Ising model on the triangular lattice, with J₁ and Y

The infinite triangular lattice consists of the integer points (x, y), with metric R² = x² + xy + y². Each site has a spin σ = ±1, and H = Σ J σᵢσⱼ + Σ Y σᵢσⱼσₖσₗ, counting each pair once, with couplings labelled by symmetry class. Y acts on every image of the 4-site cluster (0,0), (1,0), (2,0), (0,1) (12 per site).

class | R² | example | pairs per site
1 | 1 | (0,0) to (1,0) | 3

Bound the ground-state energy per site, E₀, for (J₁, Y) = (2, 1), (−2, 1) and (4, −1).

With spatial averages C = ⟨σᵢσⱼ⟩ and U = ⟨σᵢσⱼσₖσₗ⟩, the energy per site is E = 3J₁C₁ + 12YU. An inequality that holds in every state of a small cluster can be averaged over all the cluster's symmetry images. That makes it a linear constraint on these moments in any configuration, periodic or not. Below, a, b, c, … are the values on a cluster's sites, in order, and brackets give the classes of their pairs. Each step adds a constraint that the last optimum violates, and minimizes E again. The steps were picked from a wider search, with the final certificate known.

For (2, 1), E = 6C₁ + 12U. Term by term, E ≥ −18 at the moments (C₁, U) = (−1, −1).
On the equilateral triangle a (0,0), b (1,0), c (0,1) [all pairs in class 1], ⟨(a+b+c)²⟩ = 3 + 6C₁ ≥ 1, as the sum is odd, so L₁ = 1 + 3C₁ ≥ 0. It was −2 at the last optimum; now linear programming gives E ≥ −14 at (−1/3, −1).
On the 4-site cluster a (0,0), b (1,0), c (2,0), d (0,1), add these lines, whose means follow the arrows:
  ad + bc → 2C₁
  abcd → U
Over 2⁴ states the least sum is −1, so L₂ = 1 + 2C₁ + U ≥ 0. It was −2/3; now E ≥ −12 at (0, −1).
On a (0,−1), b (−1,0), c (0,0), d (1,0), e (0,1), add:
  ab + de → 2C₁
  abcd + abce + acde + bcde → 4U
Over 2⁵ states the least sum is −2, so L₃ = 1 + C₁ + 2U ≥ 0. It was −1; now E ≥ −6 at (−1/3, −1/3).
The certificate is E + 6 = 6L₃, in which no term is negative. From above, a search of periodic cells suggests σ = −1 only where y ≡ 0 mod 2 (2-site cell). Per cell 4 of 6 pairs are antiparallel, which matches the optimum, so E₀ = −6.
Relative to the ordering energy (a uniformly random configuration’s energy minus this one’s), 6, the gap went 200%, 133%, 100%, 0, and dropping one constraint reopens it to 100% (L₃). For general couplings the multipliers are J₁ − 2Y on L₁ and 6Y on L₃. Varying Y alone, the proof holds for 0 ≤ Y ≤ 1. Below 0 the structure is beaten by σ = −1 only where x − y ≡ 0, 1 mod 4 (4-site cell), with moments (−1/3, 1/3).

For (−2, 1), E = −6C₁ + 12U. With L₁ to L₃, E ≥ −18 at (1, −1).
On the sites of L₂, add:
  −(ad + bc) → −2C₁
  abcd → U
Over 2⁴ states the least sum is −1, so L₄ = 1 − 2C₁ + U ≥ 0. It was −2; now E ≥ −42/5 at (1/5, −3/5).
On a (0,0), b (1,0), c (2,0), d (0,1), e (1,1), f (0,2), add:
  abcd + abce + abdf + adef + bcef + cdef → 6U
Over 2⁶ states the least sum is −2, so L₅ = 1 + 3U ≥ 0. It was −4/5; now E ≥ −6 at (1/3, −1/3).
The certificate is E + 6 = 3L₄ + 3L₅. Take σ = −1 only where y ≡ 0, 1 mod 4 (4-site cell). Per cell 4 of 12 pairs are antiparallel, which matches the optimum, so E₀ = −6.
Relative to the ordering energy, 6, the gap went 200%, 40%, 0, and dropping one constraint reopens it to 67% (L₄) or 40% (L₅). The simpler choice of σ = −1 only where y ≡ 0 mod 2 (2-site cell) has moments (−1/3, −1/3), so the certificate's nonzero term is L₄ = 4/3, and it lies 3·(4/3) = 4 above the lower bound.

For (4, −1), E = 12C₁ − 12U. With L₁ to L₅, E ≥ −16 at (−1/3, 1).
On the sites of L₃, add:
  ab + de → 2C₁
  −(abcd + abce + acde + bcde) → −4U
Over 2⁵ states the least sum is −2, so L₆ = 1 + C₁ − 2U ≥ 0. It was −4/3; now E ≥ −8 at (−1/3, 1/3).
The certificate is E + 8 = 2L₁ + 6L₆. Take σ = −1 only where x − y ≡ 0, 1 mod 4 (4-site cell). Per cell 8 of 12 pairs are antiparallel, which matches the optimum, so E₀ = −8.
Relative to the ordering energy, 8, the gap went 100%, 0, and dropping one constraint reopens it to 20% (L₁) or 100% (L₆). For general couplings the multipliers are J₁ + 2Y on L₁ and −6Y on L₆. Varying Y alone, the proof holds for −2 ≤ Y ≤ 0. Below −2 the structure is beaten by σ = +1 everywhere, with moments (1, 1). Above 0 it is beaten by σ = −1 only where y ≡ 0 mod 2 (2-site cell), with moments (−1/3, −1/3).

The searches whose results were kept took 1 s.